A moment bootstrap for the infinite-U Hubbard model on the square lattice at n = 7/8

Spin-½ electrons move on an infinite two-dimensional lattice, and the operators c are projected so that no site is doubly occupied. The bond vectors, in the lattice basis, are (1,0), (0,1). Each site has four bonds.

  H = −Σ_bonds t T_ij,

with T_ij = Σ_σ (c†_iσ c_jσ + h.c.) and n_i = n_i↑ + n_i↓. Here t = 1. There are n = 7/8 electrons per site, and e is the ground-state energy per site. Which families of operators raise the lower bound on e most?

Bounds on e are rounded outwards (lower ones down, upper ones up), and a tiny safety margin can shift even round values. Gaps and percentages come from the rounded bounds.

For any operators O_a, the matrix ⟨O_a† O_b⟩ is positive semidefinite. The expectation values (moments) of a ground state averaged over the symmetries of H obey this. So the least energy of all symmetric moments that do, and that have the given density, is a lower bound, which a sum of squares certifies. Sites are named by position, so 10 is the site at (1,0). The equation of motion
  [c↑(11), H] = −[c↑(01) + c↑(10) + c↑(12) + c↑(21)] + 0.5 n(11) [c↑(01) + c↑(10) + c↑(12) + c↑(21)] − (S(11)·σ [c(01) + c(10) + c(12) + c(21)])↑
suggests which O to try, with S_i the spin at i and σ the Pauli matrices.

Positive density matrices on single bonds, kept throughout, give e ≥ −0.50001. At that optimum the amplitudes g = ⟨c†_i↑ c_j↑⟩ around a site have Σg² = 4 × 0.063² ≈ 0.016, within Pauli's limit ⟨n↑⟩(1 − ⟨n↑⟩) = 0.438 × 0.562 ≈ 0.246. Operators are taken from windows: those of radius 0 to 6, counted in bonds, around the site 00 hold 1, 5, 13, 25, 41, 61 and 85 sites. Taking as O every c_i and c†_i in the largest window gains nothing at this precision. That optimum has Σg² = 4 × 0.063² ≈ 0.016. The site is empty, spin up or spin down with probabilities 0.125, 0.4375 and 0.4375, and Cauchy–Schwarz limits Σg² to 0.125 × 0.4375 ≈ 0.055.

Upper bounds come from trial states. Uncorrelated sites, filled at random, have energy 0. A Fermi sea with one fixed spin direction on each site (a net spin of 0.44 per site) gives e ≤ −0.40806. Separate strips holding 7/8 of the bonds, in matrix-product states of bond dimension 50, give e ≤ −0.37571. A gap is the distance from a lower bound to −0.40806, relative to the energy 0.40806 gained over the uncorrelated sites.

Each round now tries every remaining family and keeps the best. One-site operators fill the window of radius 3, and the others that of radius 2, which has 16 bonds. Here a pair i, j is a bond; a triple i, j, k is any three connected sites; l is two bonds from i; ñ_i = n_i − 2/3. Adjoints and all spin components are included. The 4-site ρ is the density matrix of the sites 00 01 10 11. A ground state also has ⟨[H, O]⟩ = 0, which is tried for number-conserving O of low degree whose equation needs no new moments. Each entry is the rise of the rounded lower bound, in percent of the distance 0.09195 from −0.50001 to the upper bound, and 0 stands for anything under 0.05.
family | new moments at first | round 1 | round 2 | round 3 | round 4 | round 5 | round 6
{n_i, S_i, c†_i c_j} | 99 | 18.6 | 2.0 | 3.3 | 0.2 | 0.4 | kept
c_i c_j | 24 | 0 | 1.9 | 3.5 | 0 | 0 | 0
ñ_i c_j | 104 | 0 | 5.0 | 6.6 | kept | kept | kept
S_i c_j | 135 | 20.2 | kept | kept | kept | kept | kept
S_i S_j | 33 | 0 | 0 | 0 | 0 | 0 | 0.1
c_i c_j c_k | 264 | 0 | 0 | 0 | 0 | 0 | 0
c†_i c_l | 97 | 0 | 0 | 0 | 0 | 0 | 0.2
S_i c_l | 279 | 0 | 7.6 | 6.0 | 5.2 | kept | kept
4-site ρ | 24 | 0 | 13.8 | kept | kept | kept | kept
⟨[H, O]⟩ = 0 | 0 | no equations | no equations | no equations | no equations | no equations | 0
Once S_i c_j is in, the gain from 4-site ρ grows from 0% to 13.8%. Once S_i c_j is in, the gain from S_i c_l grows from 0% to 7.6%. Most of what {n_i, S_i, c†_i c_j} offered in round 1 is also supplied by S_i c_j. Most of what c_i c_j offered in round 3 is also supplied by ñ_i c_j.

In the ladder each row adds to those above it. The last columns are some uncertified means at one optimum. Sums and limits use their unrounded values.
added | moments | largest matrix | seconds for this solve alone | lower bound | gap | T_ij | S_i·S_j | Σg² | its Cauchy–Schwarz limit
bonds only | 4 | 2 | <0.1 | −0.50001 | 23% | 0.250 | −0.291 | 0.016 | 0.055
c_i | 51 | 85 | 0.2 | −0.50001 | 23% | 0.250 | −0.244 | 0.016 | 0.055
S_i c_j | 186 | 117 | 0.7 | −0.48143 | 18% | 0.241 | −0.038 | 0.014 | 0.055
4-site ρ | 202 | 117 | 0.9 | −0.46871 | 15% | 0.234 | 0.025 | 0.014 | 0.055
ñ_i c_j | 342 | 149 | 2 | −0.46265 | 13% | 0.231 | 0.017 | 0.013 | 0.055
S_i c_l | 802 | 201 | 7 | −0.45789 | 12% | 0.229 | 0.040 | 0.013 | 0.055
{n_i, S_i, c†_i c_j} | 878 | 201 | 9 | −0.45751 | 12% | 0.229 | 0.047 | 0.013 | 0.055
c†_i c_l | 1053 | 201 | 9 | −0.45730 | 12% | 0.229 | 0.051 | 0.013 | 0.055
all the others at once | 1332 | 201 | 12 | −0.45696 | 12% | 0.228 | 0.045 | 0.013 | 0.055

From the bound −0.45730 after round 6, leaving out c_i costs 0.01642; S_i c_j costs 0.01633; 4-site ρ costs 0.00892; S_i c_l costs 0.00368; ñ_i c_j costs 0.00208; {n_i, S_i, c†_i c_j} costs 0.00059; c†_i c_l costs 0.00021.

Result: −0.45696 ≤ e ≤ −0.40806, a gap of 12%.